Delsarte–Yudin and Cohn–Woo three-point bounds for 15 particles on the sphere S² with the inverse-cube repulsion 1/r³

N = 15 classical particles lie on the unit sphere in ℝ³, and r is the chord between two. The energy E sums 1/r³ over all 105 pairs, and E₀ is its minimum.

Bounds are rounded outwards (lower ones down, upper ones up). The percentages that pairs and triples leave or close come from the printed bounds.

With t = x·y = 1 − r²/2, a pair has f(t) = 1/(2 − 2t)^(3/2). The zonal polynomials of S² are P₁ = t, P₂ = (3t² − 1)/2, P₃ = (5t³ − 3t)/2, P₄ = (35t⁴ − 30t² + 3)/8, P₅ = (63t⁵ − 70t³ + 15t)/8, P₆ = (231t⁶ − 315t⁴ + 105t² − 5)/16, … By the addition theorem, each structure factor S_k = 1 + (2/15) Σ_pairs P_k(t) is a sum of squares. For h = Σ c_k P_k,
E = 112.5 c₀ − 7.5 h(1) + Σ_pairs (f − h) + 7.5 Σ_(k≥1) c_k S_k,
so E₀ ≥ 112.5 c₀ − 7.5 h(1) if h ≤ f and c₁, c₂, … ≥ 0.

Where should h touch f? The uniform moments are ⟨t^j⟩ = 0, 1/3, 0, 1/5, 0, 1/7, … If S₁ to S_m vanished, a particle's 14 partners would have Σ t^j = 15⟨t^j⟩ − 1 = −1, 4, −1, 2, −1, 8/7, … up to j = m. Rule m, the Gauss or Radau quadrature for these sums, puts w partners at each root t of a polynomial. As f's derivatives are nonnegative, its Hermite interpolant there is an h ≤ f. Each has c_k ≥ 0, and proves E₀ ≥ 7.5 Σ w f. The last column is the rule's own 1 + Σ w P_(m+1)(t), which no real configuration can make negative. All entries are calculated from the unrounded t and w.
m | polynomial | t (w) | f(t) | lower bound | S_(m+1)
1 | 14t + 1 | −1/14 (14) | 0.3188 | 33.4 | −5.9
2 | (t + 1)(13t − 3) | −1 (3.44), 3/13 (10.56) | 0.1250, 0.5240 | 44.7 | −5.8
3 | 11t² + 2t − 3 | −0.621 (6.74), 0.439 (7.26) | 0.1713, 0.8418 | 54.48 | −3.2
4 | (t + 1)(15t² − 2t − 3) | −1 (1.43), −0.385 (6.74), 0.519 (5.83) | 0.1250, 0.2168, 1.059 | 58.63 | −2.1
5 | 10t³ + 5t² − 4t − 1 | −0.836 (3.1), −0.217 (5.76), 0.552 (5.14) | 0.1422, 0.2634, 1.180 | 60.162 | 0.83
At m = 6, the rule has a root outside (−1, 1). Rule 5 has S₇ = 5.4, S₈ = 0.34, S₉ = −1.3, S₁₀ = 1.2, S₁₁ = 0.32. Imposing S_k ≥ 0 up to k = 20 gives 60.320.

For an explicit h of degree 5, round the nodes to −0.85, −0.85, −0.2, −0.2, 0.55, 0.55 (doubled where h is tangent). Calculated unrounded and shown to 5 decimals, f's divided differences are
order 0: 0.14051, 0.14051, 0.26896, 0.26896, 1.17121, 1.17121
order 1: 0.11392, 0.19762, 0.3362, 1.20301, 3.90405
order 2: 0.12876, 0.2132, 1.15575, 3.60138
order 3: 0.12991, 0.67325, 3.26084
order 4: 0.3881, 1.84828
order 5: 1.04299
h = 0.14051 + 0.11392(t + 0.85) + 0.12876(t + 0.85)² + 0.12991(t + 0.85)²(t + 0.2) + 0.3881(t + 0.85)²(t + 0.2)² + 1.04299(t + 0.85)²(t + 0.2)²(t − 0.55)
= 0.34378 + 0.43475t + 0.48029t² + 1.24478t³ + 2.00473t⁴ + 1.04299t⁵
= 0.90482 + 1.62861 P₁ + 1.46575 P₂ + 0.96146 P₃ + 0.45822 P₄ + 0.13244 P₅.
Here f − h = (t + 0.85)²(t + 0.2)²(t − 0.55)² f⁽⁶⁾(ξ)/720 ≥ 0, h(1) = 5.5513 and E₀ ≥ 60.15.

Could real particles follow rule 5? Call its shells A, B, C. The polynomials ℓ_a = Σ ℓ_ak P_k that are 1 on shell a and 0 on the others are 0.2488 − 0.3907 P₁ + 0.7764 P₂, 0.2691 − 0.5953 P₁ − 1.4011 P₂, 0.4821 + 0.986 P₁ + 0.6247 P₂. Sums of their products would be uniform averages, so a pair in shell c, at t, would carry 15 Σ ℓ_ak ℓ_bk P_k(t)/n_k − ℓ_a(1)δ_bc − ℓ_b(1)δ_ac triangles with the other sides a and b, where n_k = 1, 3, 5 counts harmonics. The table uses the unrounded t and ℓ, and takes each triangle on one of its sides.
ab on c | Gram determinant | count
AA on A | −2.261 | 0.011
AB on A | −0.746 | −0.025
AC on A | 0.07 | 2.112
BB on A | 0.129 | 2.828
BC on A | 0.15 | 2.962
CC on A | −0.818 | 0.065
BB on B | 0.839 | 1.627
BC on B | 0.653 | 1.617
CC on B | 0.211 | 1.929
CC on C | 0.422 | 1.935
The count is negative for AB on A. The count is positive, although a negative determinant forbids the triangle, for AA on A and CC on A.

For three distinct particles x, y, z let u = x·y, v = x·z, p = y·z − uv and q = (1 − u²)(1 − v²). The zonal polynomials of the azimuths about x become Q₀ = 1, Q₁ = p, Q₂ = 2p² − q, Q₃ = 4p³ − 3pq, Q₄ = 8p⁴ − 8p²q + q², Q₅ = 16p⁵ − 20p³q + 5pq², … Averaged over triples, M_k[i, j] = 13⟨u^i v^j Q_k⟩ + ⟨u^(i+j) (1 − u²)^k⟩ is positive semidefinite, by the same addition theorem, and the Gram determinant requires q ≥ p². A semidefinite program adds this up to total degree D, and interval arithmetic verifies its bound.
D | moments | nearest shells t (w) with w > 0.06, uncertified | lower bound | seconds
10 | 66 | …, −0.54 (0.6), −0.32 (2.9), −0.11 (2.2), −0.04 (0.7), 0.56 (5) | no gain | 1.0
12 | 101 | …, −0.35 (2.7), −0.13 (3.1), 0.19 (0.2), 0.52 (1.8), 0.58 (3.2) | 60.444 | 1.2
14 | 146 | …, −0.37 (2.6), −0.14 (3.3), 0.33 (0.5), 0.55 (3.8), 0.61 (1) | 60.581 | 3.0
16 | 203 | …, −0.22 (3.6), −0.01 (0.9), 0.39 (0.9), 0.57 (4), 0.64 (0.3) | 60.747 | 24

The best of 1000 numerical descents has, numerically, the point group D3, 3 kinds of site (6 + 6 + 3) and the Delaunay coordinations 5 (×12), 6 (×3), with t from −0.907 to 0.645. Its verified energy gives 60.747 ≤ E₀ ≤ 60.967. Pairs alone leave 1.1% of the upper bound. Triples close 0% of that at D = 10, 19.2% at D = 12, 40.3% at D = 14 and 66.0% at D = 16, leaving 0.36%.

At D = 14 the gain over pairs (uncertified) falls to 92% without M₀, under 1% without M₁, 27% without M₂, 32% without M₃, 75% without M₄ and 68% without M₅. It stays above 95% without q ≥ p². These tests don't cover the other constraints. At D = 16, S₁ to S₉ are 0.00014, 0.0040, 0.00070, 0.0085, 0.0033, 1.5, 4.0, 0.44, 0.20 in the relaxed optimum and 0, 0.0035, 0.0057, 0.033, 0.00069, 1.5, 3.9, 0.42, 0.13 in the trial. On the trial, the certificate's slack comes from penalized triangles (41%), M₁ (21%), M₂ (9%), M₅ (9%), M₃ (8%), M₄ (7%) and smaller terms (5%). No pair's slack can exceed the gap, so interval bounds on it show that a ground state has every r ≥ 0.56.